Sum-rule bounds on the polarizability of S₃

S₃ lies in the yz plane, with z pointing from S along the bisector of its two equal bonds. It has S–S′ = 1.95 Å and ∠S′SS′ = 118°. Ĥ is the Coulomb Hamiltonian of 8 electrons (40 more are frozen) in 8 orbitals: 3b₁² 8b₂² 11a₁² 2a₂² of Hartree–Fock (RHF) in aug-cc-pVDZ, and the 4 virtual combinations spanning their coupled response to an electric field along y. Its rounded integrals define a finite-basis problem, not the continuum one. Energies are in Eh, with totals counted from E(RHF) = −1192.550 Eh. The Fock levels are 3b₁ −0.523 (59% on S), 8b₂ −0.387 (100% on S′), 11a₁ −0.385 (86% on S′), 2a₂ −0.363 (100% on S′), v₁ −0.059 (58% on S′), v₂ 0.242, v₃ 0.273 and v₄ 0.315. Percentages are uncertified weights of orbitals on sets of like atoms and, below, of vectors in excitations i → a of the RHF determinant (only the largest are listed).

ψ is the lowest of 468 ¹A₁ states (in C₂v). An excited state n, at ω above it, has strength s = |⟨n|Y|ψ⟩|², where Y sums the electrons' coordinates. Bound α_yy = 2Σs/ω in atomic units, from the sums m_k = Σsωᵏ, which are expectation values in ψ, and a sharp floor under ω. Bounds are rounded outwards. Widths are taken from the printed bounds; other table entries, intermediate steps and diagnostics use unrounded values.

Y takes ψ into 432 excited ¹B₂ states, as 61% 2a₂ → v₁, 16% 8b₂ → v₂ and 12% 11a₁ → v₃. The lowest (86% 2a₂ → v₁) has ω ≥ Δ = 0.165. Both ψ and Δ come from an untimed diagonalization, and are then verified. The sums are m₀ = 10.9090, m₁ = 2.84349, m₂ = 1.01925 and m₃ = 0.499646. Putting every ω at Δ gives Unsöld's α_yy ≤ 2m₀/Δ = 21.818/0.165 ≈ 133. The mean is a₁ = m₁/m₀ = 0.26066, so by convexity α_yy ≥ 21.818/0.26066 ≈ 83.7. With the variance b₁² = m₂/m₀ − a₁² ≈ 0.025491, the worst case is a 2×2 matrix with elements a₁, b₁ and a* that has one level at Δ. That needs a* = 0.165 + 0.025491/(0.26066 − 0.165) ≈ 0.4315, so α_yy ≤ 21.818/(0.26066 − 0.025491/0.4315) ≈ 108.3. From m₃ the true element is a₂ ≈ 0.5807, and 21.818/(0.26066 − 0.025491/0.5807) ≈ 100.6 is a lower bound again. In general the sums through m_2k fix k Lanczos steps, and α_yy = 2m₀/(a₁ − b₁²/(a₂ − b₂²/…)). As the derivatives of 1/ω alternate in sign, this is too low when cut off after a_k (Gauss), and too high when closed by the a* that puts a pole at Δ (Radau):
k | a_k | b_k | a* | α_yy ≥ | ≤ | width/middle
1 | 0.2607 | 0.1597 | 0.4315 | 83.7 | 108.3 | 26%
2 | 0.5807 | 0.3098 | 0.8080 | 100.6 | 106.2 | 5.4%
3 | 0.9132 | 0.2821 | 0.9212 | 105.36 | 106.02 | 0.62%
4 | 1.261 | 0.4283 | 0.7040 | 105.82 | 105.96 | 0.13%
5 | 1.359 | 0.5347 | 0.6013 | 105.885 | 105.926 | 0.039%
6 | 1.763 | 0.6429 | 0.5208 | 105.894 | 105.906 | 0.011%

The 6 steps take 1 ms. At k = 2, Gauss puts the rounded strengths 9.32 at 0.195 and 1.59 at 0.647, and Radau 7.56 at 0.165, 3.19 at 0.449 and 0.16 at 1.036. The uncertified spectrum's main lines are 7.58 at 0.166 (86% 2a₂ → v₁), 1.06 at 0.420 (78% 8b₂ → v₂) and 1.50 at 0.442 (75% 11a₁ → v₃). Radau's pole at Δ gives 86% of its bound, and the real level 86% of α_yy. The upper side has 5.2% of the unrounded slack. The oscillator strengths sum to 2m₁ = 5.69, against 8 active electrons.

For comparison, coupled Hartree–Fock with all electrons and all of aug-cc-pVDZ gives α_yy = 125 (uncertified). At a frequency ν < 0.165, 2/ω becomes 1/(ω − ν) + 1/(ω + ν). At k = 6, the ν² coefficient of α_yy lies in [3389.3, 3394.1], and α_yy(ν) in:
ν | k = 1 | k = 2 | k = 6
0.05 | [86.9, 118.2] | [107.4, 115.7] | [115.197, 115.225]
0.099 | [97.8, 163.4] | [134, 159] | [157.09, 157.31]
0.15 | [125, 573] | [240, 545] | [514, 531]

Changing S–S′ from 1.95 Å, with new orbitals:
S–S′ | Δ | m₀ | a₁ | b₁ | α_yy at k = 1 | at k = 6
2.30 Å | 0.090 | 9.165 | 0.1579 | 0.186 | [116, 183] | [179.18, 179.39]
3.10 Å | 0.126 | 7.102 | 0.3405 | 0.207 | [41.7, 68.0] | [59.94, 60.13]

So α_yy is higher at 2.30 Å than at any other value shown.